Ground-state bootstrap of a tetrahedron of double wells

On the whole of ℝ⁴, with ħ = 1, H = ½(p_x² + p_y² + p_z² + p_w²) + V and
  V = −0.5(x² + y² + z² + w²) + 0.5(x⁴ + y⁴ + z⁴ + w⁴) + 0.5[(x − w)² + (x − y)² + (x − z)² + (y − w)² + (y − z)² + (z − w)²].
Bound the ground energy E₀ on both sides.

Bounds, including derived ones, are rounded outwards (lower ones down, upper ones up). Widths, growth factors and percentages come from the printed numbers, and keep two significant digits.

Expanded, V = 0.5x⁴ + 0.5y⁴ + 0.5z⁴ + 0.5w⁴ + x² − xy − xz − xw + y² − yz − yw + z² − zw + w². The ground state is invariant under (x, y, z, w) → (−x, −y, −z, −w), (z, w) → (w, z), (y, z) → (z, y) and (x, y) → (y, x). The partial derivatives of V are
  V_x = 2x³ + 2x − y − z − w
  V_y = 2y³ − x + 2y − z − w
  V_z = 2z³ − x − y + 2z − w
  V_w = 2w³ − x − y − z + 2w
Stationarity, ⟨[H, O]⟩ = 0, gives
  O = xp_x: ⟨p_x²⟩ = 2⟨x⁴⟩ + 2⟨x²⟩ − ⟨xy⟩ − ⟨xz⟩ − ⟨xw⟩
So E₀ = ⟨ε⟩, with ε = 1.5x⁴ + 1.5y⁴ + 1.5z⁴ + 1.5w⁴ + 2x² − 2xy − 2xz − 2xw + 2y² − 2yz − 2yw + 2z² − 2zw + 2w².

Every state has ⟨O†O⟩ ≥ 0, and the ground state also has ⟨O†[H, O]⟩ ≥ 0, as O cannot lower its energy. For O = ∂_x + W, with a polynomial W, these are ⟨P⟩ ≥ 0 and ⟨N⟩ ≥ 0, where
  P = xV_x + W² − W_x, N = ½V_xx − 2WV_x + 0.5|∇W|², and likewise in the other variables.

From below:
  O = ∂_x + 1.6x − 0.4y − 0.4z − 0.4w: P₁ = 2x⁴ + 4.56x² − 2.28xy − 2.28xz − 2.28xw + 0.16y² + 0.32yz + 0.32yw + 0.16z² + 0.32zw + 0.16w² − 1.6
  O = ∂_y − 0.4x + 1.6y − 0.4z − 0.4w: P₂ = 2y⁴ + 0.16x² − 2.28xy + 0.32xz + 0.32xw + 4.56y² − 2.28yz − 2.28yw + 0.16z² + 0.32zw + 0.16w² − 1.6
  O = ∂_z − 0.4x − 0.4y + 1.6z − 0.4w: P₃ = 2z⁴ + 0.16x² + 0.32xy − 2.28xz + 0.32xw + 0.16y² − 2.28yz + 0.32yw + 4.56z² − 2.28zw + 0.16w² − 1.6
  O = ∂_w − 0.4x − 0.4y − 0.4z + 1.6w: P₄ = 2w⁴ + 0.16x² + 0.32xy + 0.32xz − 2.28xw + 0.16y² + 0.32yz − 2.28yw + 0.16z² − 2.28zw + 4.56w² − 1.6
  ε − 0.5P₁ − 0.5P₂ − 0.5P₃ − 0.5P₄ = 0.5x⁴ + 0.5y⁴ + 0.5z⁴ + 0.5w⁴ − 0.52x² − 0.04xy − 0.04xz − 0.04xw − 0.52y² − 0.04yz − 0.04yw − 0.52z² − 0.04zw − 0.52w² + 3.2
This is 2.5 plus a sum of squares, whose exact Gram matrix has size 11.
Hence E₀ ≥ 2.5.

From above:
  O = ∂_x + 2.5x − 0.1y − 0.1z − 0.1w: N₅ = −10x⁴ + 0.4x³y + 0.4x³z + 0.4x³w − 7x² + 5.4xy + 5.4xz + 5.4xw − 0.2y² − 0.4yz − 0.4yw − 0.2z² − 0.4zw − 0.2w² + 4.14
  O = ∂_y − 0.1x + 2.5y − 0.1z − 0.1w: N₆ = 0.4xy³ − 10y⁴ + 0.4y³z + 0.4y³w − 0.2x² + 5.4xy − 0.4xz − 0.4xw − 7y² + 5.4yz + 5.4yw − 0.2z² − 0.4zw − 0.2w² + 4.14
  O = ∂_z − 0.1x − 0.1y + 2.5z − 0.1w: N₇ = 0.4xz³ + 0.4yz³ − 10z⁴ + 0.4z³w − 0.2x² − 0.4xy + 5.4xz − 0.4xw − 0.2y² + 5.4yz − 0.4yw − 7z² + 5.4zw − 0.2w² + 4.14
  O = ∂_w − 0.1x − 0.1y − 0.1z + 2.5w: N₈ = 0.4xw³ + 0.4yw³ + 0.4zw³ − 10w⁴ − 0.2x² − 0.4xy − 0.4xz + 5.4xw − 0.2y² − 0.4yz + 5.4yw − 0.2z² + 5.4zw − 7w² + 4.14
  −ε − 0.2N₅ − 0.2N₆ − 0.2N₇ − 0.2N₈ = 0.5x⁴ − 0.08x³y − 0.08x³z − 0.08x³w − 0.08xy³ − 0.08xz³ − 0.08xw³ + 0.5y⁴ − 0.08y³z − 0.08y³w − 0.08yz³ − 0.08yw³ + 0.5z⁴ − 0.08z³w − 0.08zw³ + 0.5w⁴ − 0.48x² − 0.48y² − 0.48z² − 0.48w² − 3.312
This is −4.22 plus a sum of squares, whose exact Gram matrix has size 11.
Hence E₀ ≤ 4.22.

Give weight 1 to x, y, z and w and weight 2 to each momentum. Both conditions, for all O up to a total weight, and stationarity, for products of two such O, form a semidefinite program in the moments. Its least and greatest ⟨H⟩ bound E₀, and its duals are checked exactly. The width between the bounds is relative to the zero-point energy, E₀ − min V ≈ 3.67.

constraints | free moments | lower | upper | width | seconds
⟨V⟩ with position moments only | 7 | −0.5001 | none | — | 0.03
weight 2, without ⟨O†[H, O]⟩ ≥ 0 | 7 | 2.59 | none | — | 0.05
weight 2 (19 operators) | 7 | 2.59 | 3.94 | 0.37 | 0.08
weight 3 (55 operators) | 18 | 3.1630 | 3.217 | 0.015 | 0.3
weight 4 (140 operators) | 40 | 3.167007 | 3.16757 | 1.5×10⁻⁴ | 1
weight 5 (316 operators) | 83 | 3.16703867 | 3.1670401 | 3.9×10⁻⁷ | 9
weight 6 (660 operators) | 161 | 3.16703877 | 3.16703879 | 5.4×10⁻⁹ | 82

Trial states give E₀ ≤ 3.36 (Hartree product) and E₀ ≤ 3.16703879 (15 oscillator states a variable). The bootstrap's upper bound passes the first at weight 3.

With constraints left out at weight 4, each bound's distance from the opposite end of the best interval, [3.16703877, 3.16703879], grows by the factor in brackets:

restriction | lower | upper
momenta appear in no product | 3.156 (×350) | 3.65 (×910)
no product of two momenta | 3.16683 (×6.6) | 3.16792 (×1.7)
no O above weight 2 mixes three variables | 3.167000 (×1.2) | 3.16774 (×1.3)
⟨O†[H, O]⟩ ≥ 0 only to weight 3, stationarity kept | 3.1630 (×130) | 3.217 (×94)
⟨O†O⟩ only to weight 3 | 3.1646 (×77) | 3.181 (×26)

The same constraints bound other means. The further columns are uncertified.

mean of | certified at weight 4 | a loose optimum at weight 2, without ⟨O†[H, O]⟩ ≥ 0 | Hartree product state
x² | [0.32009, 0.32073] | 0.5566 | 0.27
xy | [0.09055, 0.09125] | 0.31 | 0 within 10⁻⁴
x⁴ | [0.28217, 0.28278] | 0.3098 | 0.20
p_x² | [0.93290, 0.93325] | 0.80 | 0.94

The loose optimum has ⟨x⁴⟩/⟨x²⟩² = 1.00, as if |x| took a single value, while the true ratio is in [2.743, 2.760]. The covariance of x and y is in [0.09055, 0.09125], so they are correlated. A Gaussian with variances 0.26, 0.26, 0.26 and 0.26 gives E₀ ≤ 3.369, above the best upper bound by 5.5% of the zero-point energy.